Testing the harmonic approximation for a sech-type well on the line

(a) A particle on the line has H = −d²/dx² + V with V = −4 sech⁶x (ħ²/2m = 1). E₀ is its lowest energy. Let C be the estimate of E₀ from the harmonic approximation at the minimum of V. Prove or refute the claim E₀ ≥ C.
(b) As in (a), with V = −8 sech⁶x.
(c) As in (a), with V = −60 sech⁶x.

Bounds are rounded outwards (lower ones down, upper ones up), and in the proof C is rounded towards E₀. Gaps and percentages come from the rounded numbers as printed.

(a) The ground state has no node, so work among even states. Put y = sech²x ∈ (0, 1], so that y′ = −2y tanh x, tanh²x = 1 − y and V = −4y³.

V is least at x = 0, where V ≈ −4 + 12x², a 1-dimensional oscillator. So C = −4 + √12 = 2√3 − 4 > −0.536.

The state ψ = (sech x)^a has ⟨yⁿ⁺¹⟩/⟨yⁿ⟩ = 2(a + n)/(2a + 2n + 1), and kinetic energy a²/(2a + 1). So ⟨H⟩ = a²/(2a + 1) − 32a(a + 1)(a + 2)/((2a + 1)(2a + 3)(2a + 5)), which has a minimum near a = 1.82, and a = 2 gives E₀ ≤ 4/5 − 256/105 = −172/105 < −1.638. That is less than C, so the claim is false.

A valid lower bound. For real W(x), integrating ‖ψ′ + Wψ‖² by parts gives H = A†A + U, with A = d/dx + W and U = V + W′ − W². As A†A ≥ 0, E₀ ≥ inf U, and a number lies under U if the difference can be written with no negative term. With W = (a + by) tanh x, U = −a² + (a² − 2ab + a − 2b)y + (2ab − b² + 3b)y² + (b² − 4)y³, and inf U is largest near a = 1.02 and b = 1.29. For W = (11/10 + 6y/5) tanh x,
  W′ = 18y²/5 − 13y/10 and W² = 121/100 + 143y/100 − 6y²/5 − 36y³/25
  U = −121/100 − 273y/100 + 24y²/5 − 64y³/25
  U + 17/10 = 49/100 − 273y/100 + 24y²/5 − 64y³/25 = (64/25)(1 − y)(y − 7/16)² ≥ 0
so E₀ ≥ −17/10 = −1.7.

So −1.700 ≤ E₀ ≤ −1.638, a gap of 3.7% of the binding energy. Numerically (uncertified) E₀ ≈ −1.6578. On the same scale the lower bound misses it by 2.5%, and the upper by 1.2%. C ≈ −0.5359 lies above the numerical E₀ by 68% of that scale.

(b) Put y = sech²x ∈ (0, 1], so that y′ = −2y tanh x, tanh²x = 1 − y and V = −8y³.

V is least at x = 0, where V ≈ −8 + 24x², a 1-dimensional oscillator. So C = −8 + √24 = 2√6 − 8 > −3.102.

The state ψ = (sech x)^a has ⟨yⁿ⁺¹⟩/⟨yⁿ⟩ = 2(a + n)/(2a + 2n + 1), and kinetic energy a²/(2a + 1). So ⟨H⟩ = a²/(2a + 1) − 64a(a + 1)(a + 2)/((2a + 1)(2a + 3)(2a + 5)), which has a minimum near a = 3.13, and a = 3 gives E₀ ≤ 9/7 − 1280/231 = −983/231 < −4.255. That is less than C, so the claim is false.

A valid lower bound. With W = (a + by) tanh x, U = −a² + (a² − 2ab + a − 2b)y + (2ab − b² + 3b)y² + (b² − 8)y³, and inf U is largest near a = 1.63 and b = 2.07. For W = (5/3 + 61y/30) tanh x,
  W′ = 61y²/10 − 12y/5 and W² = 25/9 + 4y − 793y²/300 − 3721y³/900
  U = −25/9 − 32y/5 + 2623y²/300 − 3479y³/900
  U + 431/100 = (y − 5/8)²(14081/3600 − 3479y/900) + (111/25600 − y/1280) ≥ 0
so E₀ ≥ −431/100 = −4.31.

So −4.310 ≤ E₀ ≤ −4.255, a gap of 1.5% of the zero-point energy (3.73). Numerically (uncertified) E₀ ≈ −4.2750. On the same scale the lower bound misses it by 0.94%, and the upper by 0.54%. C ≈ −3.1010 lies above the numerical E₀ by 31% of that scale.

(c) Put y = sech²x ∈ (0, 1], so that y′ = −2y tanh x, tanh²x = 1 − y and V = −60y³.

V is least at x = 0, where V ≈ −60 + 180x², a 1-dimensional oscillator. So C = −60 + √180 = 6√5 − 60 > −46.584.

The state ψ = (sech x)^a has ⟨yⁿ⁺¹⟩/⟨yⁿ⟩ = 2(a + n)/(2a + 2n + 1), and kinetic energy a²/(2a + 1). So ⟨H⟩ = a²/(2a + 1) − 480a(a + 1)(a + 2)/((2a + 1)(2a + 3)(2a + 5)), which has a minimum near a = 11.5, and a = 11 gives E₀ ≤ 121/23 − 18304/345 = −16489/345 < −47.794. That is less than C, so the claim is false.

A valid lower bound. With W = ay tanh x, U = −2ay + (3a − a²)y² + (a² − 60)y³, and inf U is largest near a = 11.9. For W = 12y tanh x,
  W′ = 36y² − 24y and W² = 144y² − 144y³
  U = −24y − 108y² + 84y³
  U + 1207/25 = 1207/25 − 24y − 108y² + 84y³ = (y − 19/20)²(501/20 + 84y) + (531/20)(y − 59/60)² ≥ 0
so E₀ ≥ −1207/25 = −48.28.

So −48.280 ≤ E₀ ≤ −47.794, a gap of 4.0% of the zero-point energy (12.2). Numerically (uncertified) E₀ ≈ −47.8151. On the same scale the lower bound misses it by 3.8%, and the upper by 0.17%. C ≈ −46.5836 lies above the numerical E₀ by 10% of that scale.